Order of two Bloch levels at Γ in a body-centred tetragonal lattice with space group I4₁22

A particle in the infinite continuum has H = −∇² + V, with

V = 0.6 C₁ + 0.3 C₂
C₁ = cos x cos z + cos x sin z + cos y cos z − cos y sin z
C₂ = cos(2x + y) sin z − cos(2x − y) cos z − cos(x + 2y) sin z − cos(x − 2y) cos z

The coordinates are the phases bᵢ·r of the conventional cell's reciprocal basis, so ∇² = ∂x² + ∂y² + 0.25∂z², with energies in units of ħ²b₁²/2m. Reciprocal vectors G = (h, j, l) have integer entries with h + j + l even, and |G|² = h² + j² + 0.25l².

At Bloch vector k = (0, 0, 0), sector A is even under (x, y, z) → (−y, −x, −z), and odd under (−x, y + π, −z + π/2). Sector B is odd under (−y, −x, −z) and (−y, x + π, z + π/2). Bound their lowest levels, E_A and E_B, and Δ = E_B − E_A.

Bounds are rounded outwards (lower ones down, upper ones up). Percentages and bounds on Δ come from the printed numbers.

Term by term V ≥ −(0.6×4 + 0.3×4) = −3.6, and subdividing the cell proves V ≥ v = −1.48.

Sector A has symmetrized waves of kinetic energy 1, 1.25, 2, …, of which 13 are needed.

function | kinetic energy t | mean square
f₁ = cos 2z | 1 | 1/2
f₂ = cos x cos z − cos x sin z + cos y cos z + cos y sin z | 1.25 | 1
f₃ = cos x cos y | 2 | 1/4
f₄ = sin x sin y cos 2z | 3 | 1/8
f₅ = cos x cos 3z + cos x sin 3z + cos y cos 3z − cos y sin 3z | 3.25 | 1
f₆ = cos 2x cos 2z + cos 2y cos 2z | 5 | 1/2
f₇ = cos(2x + y) sin z + cos(2x − y) cos z − cos(x + 2y) sin z + cos(x − 2y) cos z | 5.25 | 1
f₈ = cos(2x + y) sin 3z − cos(2x − y) cos 3z − cos(x + 2y) sin 3z − cos(x − 2y) cos 3z | 7.25 | 1
f₉ = sin 2x sin 2y | 8 | 1/4
f₁₀ = cos 2x cos 2y cos 2z | 9 | 1/8
f₁₁ = cos 3x cos y + cos x cos 3y | 10 | 1/2
f₁₂ = sin 3x sin y cos 2z + sin x sin 3y cos 2z | 11 | 1/4
f₁₃ = cos 3x cos y sin 2z − cos x cos 3y sin 2z | 11 | 1/4

C₁f₁ = (1/2) f₂ + (1/2) f₅
C₂f₁ = −(1/2) f₇ + (1/2) f₈
Vf₁ = 0.3 f₂ + 0.3 f₅ − 0.15 f₇ + 0.15 f₈
C₁f₂ = f₁ + 2 f₃ + (1/2) f₆
C₂f₂ = −f₃ − f₄ − (1/2) f₆ − f₉ − f₁₀ − (1/2) f₁₁ − (1/2) f₁₂ + (1/2) f₁₃
Vf₂ = 0.6 f₁ + 0.9 f₃ − 0.3 f₄ + 0.15 f₆ − 0.3 f₉ − 0.3 f₁₀ − 0.15 f₁₁ − 0.15 f₁₂ + 0.15 f₁₃

So f₁ has energy θ = 1, and squared couplings (after normalization) w₂ = 0.3²×2 = 0.18, w₅ = 0.3²×2 = 0.18, w₇ = 0.15²×2 = 0.045 and w₈ = 0.15²×2 = 0.045. Orthogonal to f₁ and f₂, H ≥ t + v ≥ 2 − 1.48 = 0.52. So E = 0.23 is a lower bound if the Schur complement of H − E on f₁ and f₂ is nonnegative. Each other function lowers that by at most the product of its couplings over t + v − E, which leaves 1/2 × [[a, b], [b, c]], with
a = 0.77 − 0.18/1.54 − 0.045/3.54 − 0.045/5.54 ≥ 0.632
c = 2.04 − 0.405/0.29 − 0.0225/1.29 − 0.0225/3.29 − 0.045/6.29 − 0.0225/7.29 − 0.0225/8.29 − 0.0225/9.29 ≥ 0.603
b = 0.6
As a > 0 and ac ≥ b², E_A ≥ 0.23. From above, f₁ + u f₂ has energy (1 + 1.2 u + 2.5 u²)/(1 + 2 u²), and u = −0.53 gives E_A ≤ 0.69.

Sector B starts at t = 1, 1.25, 3, …, of which twelve are needed.

function | t | mean square
g₁ = sin 2z | 1 | 1/2
g₂ = cos x cos z + cos x sin z − cos y cos z + cos y sin z | 1.25 | 1
g₃ = sin x sin y sin 2z | 3 | 1/8
g₄ = cos x cos 3z − cos x sin 3z − cos y cos 3z − cos y sin 3z | 3.25 | 1
g₅ = cos 2x − cos 2y | 4 | 1
g₆ = cos 2x sin 2z + cos 2y sin 2z | 5 | 1/2
g₇ = cos(2x + y) cos z − cos(2x − y) sin z − cos(x + 2y) cos z − cos(x − 2y) sin z | 5.25 | 1
g₈ = cos(2x + y) cos 3z + cos(2x − y) sin 3z − cos(x + 2y) cos 3z + cos(x − 2y) sin 3z | 7.25 | 1
g₉ = cos 2x cos 2y sin 2z | 9 | 1/8
g₁₀ = sin 3x sin y − sin x sin 3y | 10 | 1/2
g₁₁ = cos 3x cos y cos 2z − cos x cos 3y cos 2z | 11 | 1/4
g₁₂ = sin 3x sin y sin 2z + sin x sin 3y sin 2z | 11 | 1/4

C₁g₁ = (1/2) g₂ − (1/2) g₄
C₂g₁ = (1/2) g₇ − (1/2) g₈
Vg₁ = 0.3 g₂ − 0.3 g₄ + 0.15 g₇ − 0.15 g₈
C₁g₂ = g₁ + (1/2) g₅ + (1/2) g₆
C₂g₂ = −g₃ + (1/2) g₅ − (1/2) g₆ − g₉ − (1/2) g₁₀ − (1/2) g₁₁ − (1/2) g₁₂
Vg₂ = 0.6 g₁ − 0.3 g₃ + 0.45 g₅ + 0.15 g₆ − 0.3 g₉ − 0.15 g₁₀ − 0.15 g₁₁ − 0.15 g₁₂

Here θ = 1, and w₂ = 0.3²×2 = 0.18, w₄ = 0.3²×2 = 0.18, w₇ = 0.15²×2 = 0.045 and w₈ = 0.15²×2 = 0.045. Keeping g₁ and g₂, with E = 0.53 below 3 − 1.48:
a = 0.47 − 0.18/1.24 − 0.045/3.24 − 0.045/5.24 ≥ 0.302
c = 1.44 − 0.0225/0.99 − 0.405/1.99 − 0.0225/2.99 − 0.0225/6.99 − 0.0225/7.99 − 0.0225/8.99 ≥ 1.197
b = 0.6
As a > 0 and ac ≥ b², E_B ≥ 0.53. From above, g₁ + u g₂ has energy (1 + 1.2 u + 2.5 u²)/(1 + 2 u²), and u = −0.53 gives E_B ≤ 0.69.

So far −0.16 ≤ Δ ≤ 0.46, which leaves the order open. Now let P project on a sector's n functions of least kinetic energy, listed above or not. Ritz's upper bound ignores the rest. Schur's lower bound keeps the couplings to them, but lowers V to −1.48 among them. Aronszajn's lowers W = V + 1.48 ≥ 0 to WP(PWP)⁻¹PW, and also bounds the second level, which Temple's inequality needs.

sector | n | Ritz (upper) | Schur | Aronszajn | Temple | (upper − best lower)/splitting | time
A | 1 | 1.00 | −0.38 | −0.26 | no bound | 4625% | 4 ms
A | 3 | 0.625 | 0.520 | 0.531 | 0.340 | 345% | 3 ms
A | 8 | 0.5775 | 0.5670 | 0.5675 | 0.4952 | 37% | 4 ms
A | 18 | 0.56959 | 0.56872 | 0.56874 | 0.55881 | 3.1% | 5 ms
A | 40 | 0.5688429 | 0.5688345 | 0.5688347 | 0.5686407 | 0.030% | 7 ms
A | 89 | 0.56883512 | 0.56883507 | 0.56883507 | 0.56883348 | 0.00018% | 17 ms
B | 1 | 1.00 | −0.38 | −0.26 | no bound | 4625% | 4 ms
B | 3 | 0.69 | 0.52 | 0.54 | 0.27 | 551% | 4 ms
B | 8 | 0.6039 | 0.5944 | 0.5948 | 0.5406 | 33% | 4 ms
B | 20 | 0.59621 | 0.59606 | 0.59606 | 0.59418 | 0.55% | 4 ms
B | 44 | 0.5960800 | 0.5960751 | 0.5960752 | 0.5959736 | 0.018% | 8 ms
B | 97 | 0.59607548 | 0.59607546 | 0.59607546 | 0.59607519 | 7.3×10⁻⁵% | 21 ms

Hence 0.02724034 ≤ Δ ≤ 0.02724041, and A is lower. Among all the levels at this k (uncertified), E_A is band 2 and E_B is band 3.

First-order perturbation theory gives Δ = 0, missing the splitting. Second order gives 1 − 0.18/0.25 − 0.18/2.25 − 0.045/4.25 − 0.045/6.25 ≈ 0.1822 for A, which is provably too low, by about 1419% of |Δ|. For B it gives 1 − 0.18/0.25 − 0.18/2.25 − 0.045/4.25 − 0.045/6.25 ≈ 0.1822, which is provably too low, by about 1519% of |Δ|.

Against E_B ≈ 0.59608, at n = 8 the Ritz value, 0.60386, is 0.00778 too high and the Schur bound, 0.59443, is 0.00165 too low. The omitted part of the state has mean kinetic energy 7.8 and mean potential −0.3 (uncertified), where the bound assumes −1.48. Giving every omitted function the least of their kinetic energies, 6, makes the Schur bound 0.58977, which multiplies its error by 3.8. Using the floor −3.6 instead makes the Schur bound 0.58842, which multiplies its error by 4.6.